The Hartree–Fock weight in CH₂CHCHS, from energy moments

C₃H₄S is the planar all-trans zigzag CH₂–CH–CH–S, numbered 1 to 4 in that order. Its chain bonds lie in the yz plane at ±30° to +y, with the even atoms towards +z, and all its angles are 120°. It has C1–C2 = 1.35, C2–C3 = 1.45, C3–S4 = 1.64 and C–H = 1.09 Å. Ĥ is the Coulomb Hamiltonian of 4 π electrons (34 more are frozen) in 4 orbitals: π₁² π₂² of Hartree–Fock (RHF) in cc-pVDZ, and the 2 virtual π combinations closest to the STO-3G space. Its rounded integrals define a finite-basis problem, not the continuum one. Energies are in mEh, with totals counted from E(RHF) = −513.427 Eh. The Fock levels are π₁ −466 (33% on C2), π₂ −348 (45% on S4), π₃ 116 (38% on C3) and π₄ 322 (46% on C2). Percentages are uncertified weights of orbitals on atoms and, below, of vectors in excitations i → a of the RHF determinant (only the largest are listed).

ψ is the lowest of 20 ¹A′ states (in Cs), with energy E₀. Bound w = |⟨Φ|ψ⟩|², for the RHF determinant Φ, from its Lanczos coefficients a_k (diagonal) and b_k, which encode its energy moments, and a sharp floor under the second level. Bounds are rounded outwards. Widths are taken from the printed bounds; other table entries, intermediate steps and diagnostics use unrounded values.

As exceptions, (V/D)², the share of the variance and the share of the slack come from the printed numbers.

The second ¹A′ level (31% π₁ → π₃), rounded down, is β = 246. A verified Cholesky factorization of Ĥ − β plus a rank-one term proves that only ψ lies below it (this step needs the whole matrix, and is not timed below). So w is Φ's whole weight below 246. These are the heaviest excitations in ψ, each with the norm V and mean energy D of its part of ĤΦ, and the first-order weight (V/D)² (all uncertified):
excitation | coupling V | energy D | (V/D)² | weight in ψ
π₂² → π₃² | 79 | 515 | 0.024 | 0.026
π₁ π₂ → π₃ π₄ | 96 | 910 | 0.011 | 0.023
π₁² → π₃² | 72 | 705 | 0.010 | 0.0073
π₁² → π₄² | 68 | 1045 | 0.0042 | 0.0056
π₂² → π₄² | 59 | 960 | 0.0038 | 0.0034

Their V² make up 92% of the variance, b₁² = 177.13². With a₁ = 0, Cantelli's inequality gives w ≥ 246²/(246² + 177.13²) ≈ 0.658. Next, a₂ = 693.94, so the Ritz values are 346.97 ∓ √(346.97² + 177.13²) = −42.60 and 736.54. As E₀ is below the first, averaging (Ĥ − 736.54)² in Φ gives w ≤ (177.13² + 736.54²)/779.14² ≈ 0.946 (Gauss). For the other side, the pivots of the Lanczos matrix minus β start from d₁ = −246, with d₂ = 693.94 − 246 + 177.13²/246 = 575.5. Closing the chain with a* = β + b₂²/d₂ = 246 + 270.38²/575.5 = 373.0 makes β an eigenvalue, with the levels −54.4, 246 and 875.3 (Gauss–Radau) and the lowest eigenvector (1, −0.3069, 0.1941). No spectrum with these moments has less weight below β (Chebyshev–Markov–Stieltjes), so w ≥ 1/(1 + 0.3069² + 0.1941²) ≈ 0.883.

Repeating this for 6 steps (0.2 ms to find a_k and b_k), the lowest levels also enclose E₀ (Lehmann, Ritz). The last column uses the uncertified w = 0.92334:
k | a_k | b_k | d_k | a* | E₀ ≥ | E₀ ≤ | w ≥ | w ≤ | width/(1 − w)
1 | 0 | 177 | −246 | 118 | −127.6 | 0 | 0.658 | 1 | 4.5
2 | 694 | 270 | 575 | 373 | −54.4 | −42.5 | 0.883 | 0.946 | 0.82
3 | 1032 | 408 | 659 | 499 | −48.5 | −46.6 | 0.918 | 0.932 | 0.18
4 | 866 | 379 | 368 | 636 | −47.90 | −47.54 | 0.9225 | 0.9261 | 0.047
5 | 899 | 377 | 263 | 788 | −47.837 | −47.769 | 0.92314 | 0.92398 | 0.011
6 | 1082 | 334 | 293 | 626 | −47.8257 | −47.8158 | 0.92328 | 0.92344 | 0.0021

At k = 3, 38% of the slack is in the lower bound, whose spectrum puts 0.029 at 246. The true second level has 0.0027, and the heaviest excited levels have 0.014 at 265 (87% π₂ → π₃), 0.020 at 524 (39% π₁ → π₄) and 0.015 at 646 (35% π₁² → π₃²), uncertified. Lowering β to 99 or 11 would leave w ≥ 0.892 or 0.761. Knowing E₀ = −47.82 would give Eckart's w ≥ 246/293.82 ≈ 0.837, and Gordon's w ≤ 1/(1 + (47.82/177.13)²) ≈ 0.933, and then [0.9166, 0.9258] at k = 2, [0.9225, 0.9239] at k = 3 and [0.92323, 0.92341] at k = 4.

Varying C2–C3, with new orbitals each time:
C2–C3 | b₁ | a₂ | b₂ | β | w ≥ (Cantelli) | w at k = 2 | w later | heaviest excitation
1.30 Å | 175 | 725 | 315 | 229 | 0.632 | [0.870, 0.951] | [0.9195, 0.9211] at k = 5 | 3.8% π₂² → π₃²
1.45 Å | 177 | 694 | 270 | 246 | 0.658 | [0.883, 0.946] | [0.9225, 0.9261] at k = 4 | 2.6% π₂² → π₃²
1.60 Å | 180 | 674 | 243 | 261 | 0.678 | [0.890, 0.942] | [0.9231, 0.9254] at k = 4 | 2.0% π₁ π₂ → π₃ π₄
1.70 Å | 181 | 665 | 230 | 271 | 0.691 | [0.893, 0.940] | [0.9229, 0.9247] at k = 4 | 1.7% π₁ π₂ → π₃ π₄